Weighted cluster bounds for the t–J model on a two-dimensional net with hexagons and four sites per cell at n = 7/8

Spin-½ electrons move on an infinite two-dimensional lattice with sites A, B, C and D in each cell, and the operators c are projected so that no site is doubly occupied. Each cell's bonds, with the far end's cell offset in brackets, are of four types:
  α: A–C, C–A(1,0)
  β: B–C, D–A(1,1)
  γ: B–D
  δ: A–C(0,1)
Coordination numbers are 4 for A and C, and 2 for B and D.

  H = Σ_bonds [−t T_ij + J(S_i·S_j − (1/4) n_i n_j)],

with T_ij = Σ_σ (c†_iσ c_jσ + h.c.), n_i = n_i↑ + n_i↓ and S_i the spin at i. Here t = 1 and J = 1. There are n = 7/8 electrons per site, or 7/2 per cell, and e is the ground-state energy per site. How well do clusters of 2 to 10 sites bound e from below?

Bounds are rounded outwards (lower ones down, upper ones up). Unless stated otherwise, gaps and percentages come from the printed numbers.

Single bonds. First write H as a sum of two-site operators h.
  α, 2 per cell (1 = A, 2 = C): h = −T_12 + S_1·S_2 − 0.25 n_1 n_2. With N = 0 to 2 electrons the lowest levels are 0, −1 and −1.
  β, 2 per cell (1 = B, 2 = C): the same h as α.
  γ, 1 per cell (1 = B, 2 = D): the same h as α.
  δ, 1 per cell (1 = A, 2 = C): the same h as α.
The minima add, so e ≥ [2 × (−1) + 2 × (−1) − 1 − 1]/4 = −1.5000.

Upper bounds come from trial states. Uncorrelated sites, filled at random, have energy −147/512. A Fermi sea with one fixed spin direction on each site in a doubled cell (a net spin of 0.06 per site, densities that differ by up to 0.63 on equivalent sites) gives e ≤ −0.7552. Separate strips holding 11/12 of the bonds, in matrix-product states of bond dimension 120, give e ≤ −0.9258. A gap is the distance from a lower bound to −0.9258, relative to the energy −147/512 + 0.9258 ≈ 0.6387 gained over the uncorrelated sites.

Anderson's clusters. Averaging a ground state over the lattice's symmetries keeps its energy and gives equivalent terms equal means. The equivalent sites are A ~ C and B ~ D. So if a cluster operator h has the same total coefficient, for each type of term, as one cell of H − μ Σ n_i, then 4e − 3.5μ = ⟨h⟩, which is at least the lowest level λ of h over all sectors of particle number and Sᶻ. Each bound has its own best μ, and a cluster's means refer to a mixture of the lowest states of h with the right density. Several clusters (I, II, …) may share h, and then their λ add. In equal sharing, each of them counts once for every symmetric copy that it has per cell. The table gives the lower bound on e when each total is shared equally, and when the shares are optimized. Sites are named by position, so B10 is site B of cell (1,0).
row | sites | shape | bonds | largest sector | equal weights | optimized | gap | seconds
(a) | B00 C00 D00; A00 C00 C01 | path; path | 1β 1γ; 1α 1δ | 6 | −1.3217 | −1.3081 | 60% | 0.1
(b) | A00 B00 C00 D00; A00 B00 C00 C01 | path; path | 1α 1β 1γ; 1α 1β 1δ | 12 | −1.2661 | −1.2342 | 48% | 0.2
(c) | A00 B00 C00 D00; A00 B01 C01 D01 | path; path | 1α 1β 1γ; 1β 1γ 1δ | 12 | −1.2747 | −1.2666 | 53% | 0.2
(d) | A00 B00 C00 D00 C01 | path | 1α 1β 1γ 1δ | 30 | −1.2248 | −1.2160 | 45% | 0.1
(e) | A00 A01 B01 C01 D01 | tree | 1α 1β 1γ 1δ | 30 | −1.1750 | −1.1638 | 37% | 0.1
(f) | A00 B00 C00 D00 C01 A11 | 6-ring | 2α 2β 1γ 1δ | 90 | −1.1206 | −1.1201 | 30% | 0.1
(g) | A00 A01 B01 C01 D01 A11 | tree | 2α 1β 1γ 1δ | 90 | −1.0865 | −1.0734 | 23% | 0.1
(h) | A00 B00 C00 D00 B01 C01 A11 | 6-ring, one dangling site | 2α 3β 1γ 1δ | 210 | −1.1366 | −1.1076 | 28% | 0.4
(i) | A00 A01 B01 C01 D01 A11 A12 | tree | 2α 2β 1γ 1δ | 210 | −1.0904 | −1.0521 | 20% | 0.4
(j) | A00 B00 C00 D00 C01 A10 A11 C11 | three 6-rings | 4α 2β 1γ 2δ | 560 | −1.0764 | −1.0755 | 23% | 0.4
(k) | A00 B00 C00 D00 A01 B01 C01 A11 | 6-ring, two dangling sites | 3α 3β 1γ 1δ | 560 | −1.0934 | −1.0598 | 21% | 0.9
(l) | A00 B00 C00 D00 B01 C01 A10 A11 C11 | three 6-rings, one dangling site | 4α 3β 1γ 2δ | 1680 | −1.1110 | −1.0695 | 22% | 3
(m) | A00 B00 C00 D00 A01 B01 C01 D01 A11 | 6-ring, three dangling sites | 3α 3β 2γ 1δ | 1680 | −1.1185 | −1.0527 | 20% | 3
(n) | A00 B00 C00 D00 B01 C01 A10 A11 B11 C11 | three 6-rings, two dangling sites | 4α 4β 1γ 2δ | 4200 | −1.0988 | −1.0664 | 22% | 8
(o) | A00 A01 B01 C01 D01 C02 A11 A12 C12 C13 | three 6-rings, two dangling sites | 4α 2β 1γ 4δ | 4200 | −1.0455 | −1.0384 | 18% | 4
With equal weights (h), (i), (k), (l), (m) and (n) each lose to some smaller cluster. At equal size, optimized (g) beats (f), (i) beats (h), (k) beats (j) and (m) beats (l) despite having fewer bonds.

Number the sites as listed, from 1. Row (a) has bonds β 12, γ 13 in I and α 12, δ 13 in II. Its optimized weights, at μ = 1, round to
  h on I = −2 T_12 − T_13 + 2 S_1·S_2 + S_1·S_3 − 0.5 n_1 n_2 − 0.25 n_1 n_3 − 0.1 n_2 − 1.37 n_1 − 0.63 n_3.
  h on II = −2 T_12 − T_13 + 2 S_1·S_2 + S_1·S_3 − 0.5 n_1 n_2 − 0.25 n_1 n_3 − 0.64 n_1 − 0.63 n_2 − 0.63 n_3.
With 0, 1, 2, … electrons the lowest levels are about 0.00, −3.11, −4.465, −4.466 on I; 0.00, −2.87, −4.267, −4.266 on II. The proved minima give e ≥ [−4.4661 − 4.2667 + 1 × 3.5]/4 = −1.3082. A separate certificate, not shown, has less rounded coefficients, and its own minima over all particle numbers give −1.3081.

Row (f) has bonds α 13 56, β 23 46, γ 24, δ 15. Its optimized weights, at μ = 0.35, round to
  h = −2(T_13 + T_56)/2 − 2(T_23 + T_46)/2 − T_24 − T_15 + 2(S_1·S_3 + S_5·S_6)/2 + 2(S_2·S_3 + S_4·S_6)/2 + S_2·S_4 + S_1·S_5 − 0.5(n_1 n_3 + n_5 n_6)/2 − 0.5(n_2 n_3 + n_4 n_6)/2 − 0.25 n_2 n_4 − 0.25 n_1 n_5 − 0.27(n_1 + n_5)/2 − 0.43(n_3 + n_6)/2 − 0.7(n_2 + n_4)/2.
The levels are about 0.00, −2.24, −4.15, −4.98, −5.674, −5.706, −5.703. The proved minimum gives e ≥ [−5.7057 + 0.35 × 3.5]/4 ≥ −1.1202. A separate certificate with less rounded coefficients gives −1.1201.

Row (g) has bonds α 24 46, β 34, γ 35, δ 14. Its optimized weights, at μ = 0.77, round to
  h = −2(T_24 + T_46)/2 − 2 T_34 − T_35 − T_14 + 2(S_2·S_4 + S_4·S_6)/2 + 2 S_3·S_4 + S_3·S_5 + S_1·S_4 − 0.5(n_2 n_4 + n_4 n_6)/2 − 0.5 n_3 n_4 − 0.25 n_3 n_5 − 0.25 n_1 n_4 − 0.23 n_1 − 0.46(n_2 + n_6)/2 − 0.85 n_4 − 1.58 n_3 + 0.04 n_5.
The levels are about 0.00, −3.77, −5.96, −6.44, −6.80, −6.988, −6.990. The proved minimum gives e ≥ [−6.9901 + 0.77 × 3.5]/4 ≥ −1.0738. A separate certificate with less rounded coefficients gives −1.0734.

Row (i) has bonds α 24 46, β 34 57, γ 35, δ 14. In its certificate, at μ = 0.71, h is the sum over rows of the coefficient times the average of the operators.
operators | equal share | mean at equal shares (uncertified) | optimized coefficient, rounded
T_ij on β bonds, total −2:
  T_34 | 1/2 | 0.34 | −1.6
  T_57 | 1/2 | 0.06 | −0.4
S_i·S_j on β bonds, total 2:
  S_3·S_4 | 1/2 | −0.11 | 1.54
  S_5·S_7 | 1/2 | −0.53 | 0.46
n_i n_j on β bonds, total −0.5:
  n_3 n_4 | 1/2 | 0.59 | −0.47
  n_5 n_7 | 1/2 | 0.94 | −0.03
n_i on A and C, total −1.42:
  n_1 | 1/5 | 0.81 | −0.12
  n_2, n_6 | 2/5 | 0.81 | −0.23
  n_4 | 1/5 | 0.69 | −0.97
  n_7 | 1/5 | 0.97 | −0.1
n_i on B and D, total −1.42:
  n_3 | 1/2 | 0.90 | −1.01
  n_5 | 1/2 | 0.97 | −0.41
The terms that leave no choice add −2(T_24 + T_46)/2 − T_35 − T_14 + 2(S_2·S_4 + S_4·S_6)/2 − 0.5(n_2 n_4 + n_4 n_6)/2 + S_3·S_5 − 0.25 n_3 n_5 + S_1·S_4 − 0.25 n_1 n_4.
The levels are about 0.00, −3.27, −5.30, −6.05, −6.62, −6.694, −6.694, −6.692. The proved minimum gives e ≥ [−6.6944 + 0.71 × 3.5]/4 ≥ −1.0524. A separate certificate with less rounded coefficients gives −1.0521. Equal weights let ⟨S_3·S_4⟩ exceed ⟨S_5·S_7⟩ by 0.42, and the optimum brings both to about −0.24.

Reweighting (i) gains 0.0383, or 23% of its gap at equal weights. By the unrounded bounds of separate runs, reweighting only S_i·S_j gives 64% of that gain, only n_i gives 38%, only n_i n_j gives 28% and only T_ij gives 22%. Reweighting all but S_i·S_j gives 49%, all but n_i gives 86%, all but n_i n_j gives over 99% and all but T_ij gives 91%.

The gap 0.1263 of (i) splits among the terms of H by the difference of their uncertified means:
term | coefficient per site | mean in the bound | in the best trial state | part of the gap
T_ij on α bonds | −0.5 | 0.318 | 0.125 | 0.097
T_ij on β bonds | −0.5 | 0.214 | 0.201 | 0.007
T_ij on γ bonds | −0.25 | 0.142 | 0.238 | −0.024
T_ij on δ bonds | −0.25 | 0.318 | 0.181 | 0.034
S_i·S_j on α bonds | 0.5 | −0.204 | −0.205 | −0.001
n_i n_j on α bonds | −0.125 | 0.656 | 0.770 | −0.014
S_i·S_j on β bonds | 0.5 | −0.244 | −0.236 | 0.004
n_i n_j on β bonds | −0.125 | 0.751 | 0.756 | −0.001
S_i·S_j on γ bonds | 0.25 | −0.504 | −0.429 | 0.019
n_i n_j on γ bonds | −0.0625 | 0.845 | 0.750 | 0.006
S_i·S_j on δ bonds | 0.25 | −0.204 | −0.183 | 0.005
n_i n_j on δ bonds | −0.0625 | 0.656 | 0.756 | −0.006

Result: −1.0384 ≤ e ≤ −0.9258, a gap of 18%. The lower bound comes from row (o), by a separate certificate that is not shown. The best mean-field energy found, −0.7552, is too high by 0.1706 to 0.2832.